Effective mass along ∇x from the ground state's density, in a square lattice with plane group p4gm

In the infinite continuum, H = −∇² + (∇²√ρ)/√ρ has ground state √ρ, where

ρ = 1 − 0.3 C₁ − 0.2 C₂ + 0.25 C₃
C₁ = cos x cos y
C₂ = cos 2x + cos 2y
C₃ = sin 2x sin y − sin x sin 2y

For small k along ∇x the lowest band is φ|k|². Bound φ = m/m*, which is also a mean-field condensate's superfluid fraction at this density.

Bounds are rounded outwards (lower ones down, upper ones up). Percentages come from the printed numbers.

For periodic u, the state √ρ exp(iκ(x + u)) has energy κ²J, where J = ⟨ρ|∇(x + u)|²⟩ is a mean over the cell. The best u is exact to order κ², so φ = min J. Subdividing the cell proves 0.29 ≤ ρ ≤ 1.66, so φ ≥ 0.29. By Cauchy–Schwarz, any conserved current also gives a lower bound. A uniform one gives φ ≥ 1/⟨1/ρ⟩ ≥ 0.88, and straight streamlines (Leggett) the mean of each line's harmonic mean, φ ≥ 0.91. At fixed x, ρ averages to 1 − 0.2 cos 2x, so the best u(x) gives the harmonic mean of that, φ ≤ 0.980.

Any u has a residual r = ∇·ρ∇(x + u), and correcting it would lower J by exactly ⟨r (−∇·ρ∇)⁻¹ r⟩. Replacing ρ there by its extremes puts the minimum between J − R/0.29 and J − R/1.66, where R = ⟨r (−∇²)⁻¹ r⟩. These 17 waves are needed, with −∇²f = tf:

wave | t | mean square
f₁ = sin x cos y | 2 | 1/4
f₂ = sin 2x | 4 | 1/2
f₃ = cos 2x sin y | 5 | 1/4
f₄ = cos x sin 2y | 5 | 1/4
f₅ = sin y | 1 | 1/2
f₆ = sin 2x cos 2y | 8 | 1/4
f₇ = sin 3y | 9 | 1/2
f₈ = sin 3x cos y | 10 | 1/4
f₉ = sin x cos 3y | 10 | 1/4
f₁₀ = cos 3x sin 2y | 13 | 1/4
f₁₁ = cos 2x sin 3y | 13 | 1/4
f₁₂ = sin 4x | 16 | 1/2
f₁₃ = cos 4x sin y | 17 | 1/4
f₁₄ = cos x sin 4y | 17 | 1/4
f₁₅ = sin 3x cos 3y | 18 | 1/4
f₁₆ = sin 4x cos 2y | 20 | 1/4
f₁₇ = sin 2x cos 4y | 20 | 1/4

∇x·∇C₁ = −f₁, ∇x·∇C₂ = −2 f₂ and ∇x·∇C₃ = 2 f₃ − f₄. So u = 0 has r = 0.3 f₁ + 0.4 f₂ + 0.5 f₃ − 0.25 f₄ and R = 0.3²×(1/4)/2 + 0.4²×(1/2)/4 + 0.5²×(1/4)/5 + 0.25²×(1/4)/5 ≈ 0.04688, giving 0.838 ≤ φ ≤ 0.972, which gains nothing from below. Next vary u in f₁, f₂, f₃ and f₄.

−∇·(C₁∇f₁) = (1/2) f₂ + f₆
−∇·(C₂∇f₁) = 2 f₈ + 2 f₉
−∇·(C₃∇f₁) = (1/4) f₃ + (1/4) f₄ + (1/4) f₅ − (3/4) f₇ − (5/4) f₁₀ + (5/4) f₁₁
−∇·(C₁∇f₂) = f₁ + 3 f₈
−∇·(C₂∇f₂) = 4 f₆ + 4 f₁₂
−∇·(C₃∇f₂) = −f₄ + 3 f₁₀ − 4 f₁₃
−∇·(C₁∇f₃) = f₄ + 2 f₁₀
−∇·(C₂∇f₃) = −(3/2) f₃ + (1/2) f₅ + (7/2) f₁₁ + (9/2) f₁₃
−∇·(C₃∇f₃) = (1/4) f₁ − (5/4) f₈ − (5/4) f₉ + 2 f₁₂ + (9/4) f₁₅ − (5/2) f₁₆
−∇·(C₁∇f₄) = f₃ + (1/2) f₅ + (3/2) f₇ + 2 f₁₁
−∇·(C₂∇f₄) = (3/2) f₄ + (7/2) f₁₀ + (9/2) f₁₄
−∇·(C₃∇f₄) = (1/4) f₁ − (1/2) f₂ + (5/4) f₈ − (5/4) f₉ − (9/4) f₁₅ + (5/2) f₁₇

With coefficients c₁, c₂, c₃ and c₄, J = 1 − 0.15 c₁ − 0.4 c₂ − 0.25 c₃ + 0.125 c₄ + 0.5 c₁² − 0.15 c₁c₂ + 0.03125 c₁c₃ + 0.03125 c₁c₄ + 2 c₂² − 0.125 c₂c₄ + 1.325 c₃² − 0.15 c₃c₄ + 1.175 c₄². Near its minimum, u = 0.16 f₁ + 0.1 f₂ + 0.09 f₃ − 0.04 f₄ has J ≈ 0.95280 and
r = 0.006875 f₁ + 0.019 f₂ + 0.001 f₃ − 0.02 f₄ − 0.007 f₅ + 0.128 f₆ + 0.012 f₇ + 0.194625 f₈ + 0.079625 f₉ + 0.001 f₁₀ − 0.011 f₁₁ + 0.035 f₁₂ + 0.181 f₁₃ − 0.036 f₁₄ − 0.073125 f₁₅ + 0.05625 f₁₆ + 0.025 f₁₇.
Then R ≈ 0.002384 (its largest parts being 40% from f₈, 21% from f₆ and 20% from f₁₃), so 0.9445 ≤ φ ≤ 0.9514. The best u has the symmetry of ∇x·∇ρ, and all such waves up to a cutoff give:

symmetrized waves in u | J ≤ | φ ≥ | φ ≤ | width/(1 − φ) | time
5 with t ≤ 5 | 0.9527 | 0.9442 | 0.9513 | 14% | 0.9 ms
11 with t ≤ 13 | 0.9507 | 0.9480 | 0.9502 | 4.4% | 0.7 ms
25 with t ≤ 32 | 0.949784 | 0.949708 | 0.949771 | 0.13% | 0.6 ms
56 with t ≤ 72 | 0.94975463 | 0.94975351 | 0.94975443 | 0.0018% | 0.8 ms

So 1.0529037 ≤ m*/m ≤ 1.0529048. Second order in ρ − 1 gives 1 − 0.04688, which is provably too high, by about 6.7% of 1 − φ.

Changing the modulation gives:

ρ | second order | certified φ
1 − 0.15 C₁ − 0.1 C₂ + 0.125 C₃ | 0.9883 | [0.9880, 0.9881]
1 − 0.2 C₂ + 0.25 C₃ | 0.9644 | [0.9641, 0.9642]
1 − 0.3 C₁ + 0.25 C₃ | 0.9731 | [0.9732, 0.9733]
1 − 0.3 C₁ − 0.2 C₂ | 0.9688 | [0.9641, 0.9642]